Weighted Anderson clusters for a spin-½ Heisenberg branched chain with five sites and two pendant spins per cell

Each cell n ∈ ℤ has spins aₙ, bₙ, cₙ, dₙ and fₙ of length ½ (ħ = 1), and

H = Σₙ [aₙ·bₙ + cₙ·dₙ + aₙ·cₙ + cₙ·fₙ + fₙ·aₙ₊₁].

Bound the ground-state energy per cell, e, by sharing each coupling among its copies in a finite cluster, equally and then optimally.

Gaps and percentage ranges come from the printed, rounded bounds, and the ranges are rounded outwards (lower ends down, upper ends up).

If the translates of K add up to H, then e is at least K's lowest level. All bounds are verified and rounded outwards. On the consecutive sites f₁, a₂, b₂, c₂, d₂, f₂ (written f₁…f₂), equal shares give

K = a₂·b₂ + c₂·d₂ + a₂·c₂ + c₂·f₂ + f₁·a₂.

The sectors of K begin at −(3 + 4√2)/4 ≈ −2.1642 for total spin 0 (5 multiplets), −2.063 for 1 (9), −1.031 for 2 (5) and 1.25 for 3 (1). So e ≥ −2.165.

On f₁…a₃, equal shares give

K = a₂·b₂ + c₂·d₂ + a₂·c₂ + c₂·f₂ + (1/2) (f₁·a₂ + f₂·a₃).

The sectors of K begin at −2.2012 for total spin ½ (14 multiplets), −1.846 for 3/2 (14), −0.919 for 5/2 (6) and 1.25 for 7/2 (1). So e ≥ −2.202.

The lowest multiplet has ⟨f₁·a₂⟩ = −0.25 and ⟨f₂·a₃⟩ = −0.63. To first order, moving part of a positive coupling to a copy with a higher mean raises the level. Optimizing and rounding gives

K = a₂·b₂ + c₂·d₂ + a₂·c₂ + c₂·f₂ + 0.8 f₁·a₂ + 0.2 f₂·a₃.

The sectors of K begin at −2.128 for total spin ½, −1.951 for 3/2, −0.973 for 5/2 and 1.25 for 7/2. So e ≥ −2.128. This cluster's −2.127 in the table below uses the shares before rounding.

Matrix-product states of bond dimension χ give e ≤ −2.002 (χ = 2), −2.047 (χ = 4), −2.057 (χ = 8) and −2.059 (χ = 16 to 48). For 13 of the 37 clusters tried, picked by their results, the table has the lower bound with equal shares, that level's total spin, and the bound with optimized shares. A gap is the distance to −2.059 as a fraction of |e| ≈ 2.059.

cluster | spins | states | equal shares | total spin | gap | optimized | gap | time
f₁…f₂ | 6 | 64 | −2.165 | 0 | 5.1% | −2.165 | 5.1% | 0.01 s
f₁…a₃ | 7 | 128 | −2.202 | ½ | 6.9% | −2.127 | 3.3% | 0.03 s
a₁…c₂ | 8 | 256 | −2.200 | 1 | 6.8% | −2.093 | 1.7% | 0.04 s
b₁…d₂ | 8 | 256 | −2.220 | degenerate | 7.8% | −2.172 | 5.5% | 0.04 s
c₁…f₂ | 8 | 256 | −2.141 | 0 | 4.0% | −2.122 | 3.1% | 0.04 s
d₁…a₃ | 8 | 256 | −2.202 | degenerate | 6.9% | −2.127 | 3.3% | 0.02 s
f₁…b₃ | 8 | 256 | −2.141 | 0 | 4.0% | −2.122 | 3.1% | 0.03 s
f₁…c₃ | 9 | 512 | −2.143 | ½ | 4.1% | −2.090 | 1.5% | 0.04 s
a₁…f₂ | 10 | 1024 | −2.227 | 0 | 8.2% | −2.089 | 1.5% | 0.1 s
f₁…f₃ | 11 | 2048 | −2.102 | ½ | 2.1% | −2.080 | 1.0% | 0.1 s
d₁…f₃ | 12 | 4096 | −2.102 | degenerate | 2.1% | −2.080 | 1.0% | 0.1 s
c₁…f₃ | 13 | 8192 | −2.100 | ½ | 2.0% | −2.077 | 0.87% | 0.3 s
f₁…c₄ | 14 | 16384 | −2.108 | 1 | 2.4% | −2.073 | 0.68% | 1 s

So −2.073 ≤ e ≤ −2.059. The lower bound comes from the row f₁…c₄, whose shares are listed below. Optimized, a₁…c₂ already beats the −2.100 of 13 spins with equal shares. The cluster b₁…d₂, which cuts a₁·b₁, a₁·c₁ on the left and c₂·f₂ on the right, leaves an optimized gap of 0.113, which is 3.3 times the 0.034 of a₁…c₂, which cuts f₀·a₁ on the left and c₂·d₂, c₂·f₂ on the right.

On f₁…c₄, the rounded shares below, listed from left to right, prove e ≥ −2.073. At the optimum, some state of the lowest level gives all copies of a term one mean. The means are uncertified.

term | copies' means at equal shares | new shares | common mean at the optimum | trial state
aₙ·bₙ | −0.48, −0.57, −0.45 | 0.13, 0.63, 0.24 | −0.536 | −0.541
cₙ·dₙ | −0.54, −0.53 | 0.56, 0.44 | −0.538 | −0.541
aₙ·cₙ | −0.20, −0.19, −0.45 | 0.34, 0.55, 0.11 | −0.244 | −0.234
cₙ·fₙ | −0.41, −0.42 | 0.59, 0.41 | −0.377 | −0.371
fₙ·aₙ₊₁ | −0.48, −0.34, −0.31 | 0.1, 0.63, 0.27 | −0.378 | −0.371

The classical energy is −1.25, so fluctuations deepen it by 64.7 to 65.9%. Linear spin-wave theory gives −1.9679, above [−2.073, −2.059].

With coupling J on fₙ·aₙ₊₁, the cluster f₁…a₃ has these rounded best shares. The upper bounds use χ ≤ 16.

J | equal-share bound | shares of fₙ·aₙ₊₁ | e ≥ | e ≤
0.25 | −1.924 | 0.2, 0.05 | −1.896 | −1.875
0.5 | −2.005 | 0.4, 0.1 | −1.955 | −1.915
1.5 | −2.441 | 1.25, 0.25 | −2.370 | −2.280
2 | −2.716 | 1.5, 0.5 | −2.659 | −2.557